Rydberg blockade on a king's graph with vacancies (12 atoms), at detuning Δ = 0

12 atoms sit on a square grid of spacing 1 (dots are empty):
  .  .  .  1
  2  3  4  5
  6  .  7  8
  9 10 11 12
A radius of 1.6 blockades 23 pairs: 1–4, 1–5, 2–3, 2–6, 3–4, 3–6, 3–7, 4–5, 4–7, 4–8, 5–7, 5–8, 6–9, 6–10, 7–8, 7–10, 7–11, 7–12, 8–11, 8–12, 9–10, 10–11, 11–12. No such pair may be doubly excited. In units of half the Rabi frequency, H = −Σ σˣᵢ − Δk on the allowed configurations, where k counts excited atoms and Δ = 0. Bound the lowest energy E₀.

Bounds, including those on Hψ/ψ, ⟨k⟩ and the cliques' levels, are rounded outwards (lower ones down, upper ones up). Widths come from the printed bounds.

Keeping the blockade only inside the cliques {1,4,5}, {2,3}, {6,9,10}, {7,8,11,12} enlarges the space, which can only lower the energy. Each clique is then a superatom whose drive grows as √size, with lowest level −√4 = −2, −√3 > −1.733 and −√2 > −1.415, so E₀ ≥ −2 − 2×1.733 − 1.415 = −6.881.

Off-diagonal elements are ≤ 0, so E₀ ≥ min Hψ/ψ for any ψ > 0 (Barta). The N(k) configurations with k excitations leave at most F(k) atoms free to be excited. Take ψ = 0.58ᵏ. Then Hψ/ψ (last column) is lowest for an excited set that leaves the most free:
k | N | such a set | its free atoms | F | −k/0.58 − 0.58F ≥
0 | 1 | {} | {1…12} | 12 | −6.96
1 | 12 | {1} | {2,3,6…12} | 9 | −6.95
2 | 43 | {2,9} | {1,4,5,7,8,11,12} | 7 | −7.51
3 | 54 | {1,2,9} | {7,8,11,12} | 4 | −7.5
4 | 20 | {1,2,7,9} | {} | 0 | −6.9
So this ψ gives E₀ ≥ −7.51. From above, ψ = 0.55ᵏ weights the rows by N×0.3025ᵏ ≈ 1, 3.63, 3.93, 1.49, 0.167. The unrounded weights give ⟨k⟩ ≥ 1.628, so E₀ ≤ −(2/0.55)⟨k⟩ ≤ −5.92.

Now let ψ be any function of k. Barta gives E₀ ≥ −7.3 if every ratio r(k) = ψ(k+1)/ψ(k) has F(k)r(k) ≤ 7.3 − k/r(k−1). Rounding each down:
  r(0) = 7.3/12 → 0.6083
  r(1) = (7.3 − 1/0.6083)/9 → 0.6284
  r(2) = (7.3 − 2/0.6284)/7 → 0.5881
  r(3) = (7.3 − 3/0.5881)/4 → 0.5497
and finally 7.3 − 4/0.5497 ≈ 0.023 ≥ 0. This is a tridiagonal eigenproblem with squared off-diagonals (k+1)F(k) = 12, 18, 21, 16. Rayleigh's upper bound replaces F(k) by its mean (k+1)N(k+1)/N(k), giving 12, 2²×43/12 ≈ 14.3, 3²×54/43 ≈ 11.3, 4²×20/54 ≈ 5.93.

Or each excited atom brings its own factor:
atoms | neighbours | factor | true occupation ≈
1 | 1: {4,5} | 0.65 | 0.26
2 | 2: {3,6} | 0.67 | 0.27
9 | 9: {6,10} | 0.67 | 0.29
12 | 12: {7,8,11} | 0.54 | 0.22
3 | 3: {2,4,6,7} | 0.67 | 0.15
5 | 5: {1,4,7,8} | 0.54 | 0.13
6 | 6: {2,3,9,10} | 0.33 | 0.04
10 | 10: {6,7,9,11} | 0.67 | 0.13
11 | 11: {7,8,10,12} | 0.54 | 0.12
4 | 4: {1,3,5,7,8} | 0.54 | 0.07
8 | 8: {4,5,7,11,12} | 0.46 | 0.09
7 | 7: {3,4,5,8,10,11,12} | 0.46 | 0.03
Of the 130 configurations, none is worse than the first of these three:
  {6} excited, {1,4,5,7,8,11,12} free: −1/0.33 − 0.65 − 4×0.54 − 2×0.46 ≥ −6.761
  {1,6,8} excited, none free: −1/0.65 − 1/0.33 − 1/0.46 ≥ −6.743
  {1,6,7} excited, none free: −1/0.65 − 1/0.33 − 1/0.46 ≥ −6.743
So E₀ ≥ −6.761, against −7.51 with one factor.

Barta's and Rayleigh's bounds, each optimized separately, with parameters counted after symmetry and widths relative to the 6.1089 that driving provably gains:
  ψ(k), from the two tridiagonal eigenvalues (4 parameters): [−7.2976, −5.9412], 22%
  a factor per excited atom (12 parameters): [−6.7187, −6.0925], 10%
  × a function of k (15 parameters): [−6.4431, −6.0963], 5.7%
  × a factor per free atom (23 parameters): [−6.1868, −6.1082], 1.3%
  × pair factors at distance 2 in the blockade graph (43 parameters): [−6.1549, −6.1085], 0.76%
  eigenvector (all 130 configurations): [−6.1090, −6.1089]

Eigenvectors also give E₀ ≥ −5.681 at Δ = −0.25 and −6.5802 at 0.25. By concavity in Δ, the ground state's ⟨k⟩ lies between 4(6.1089 − 5.681) = 1.7116 and 4(6.5802 − 6.1089) = 1.8852.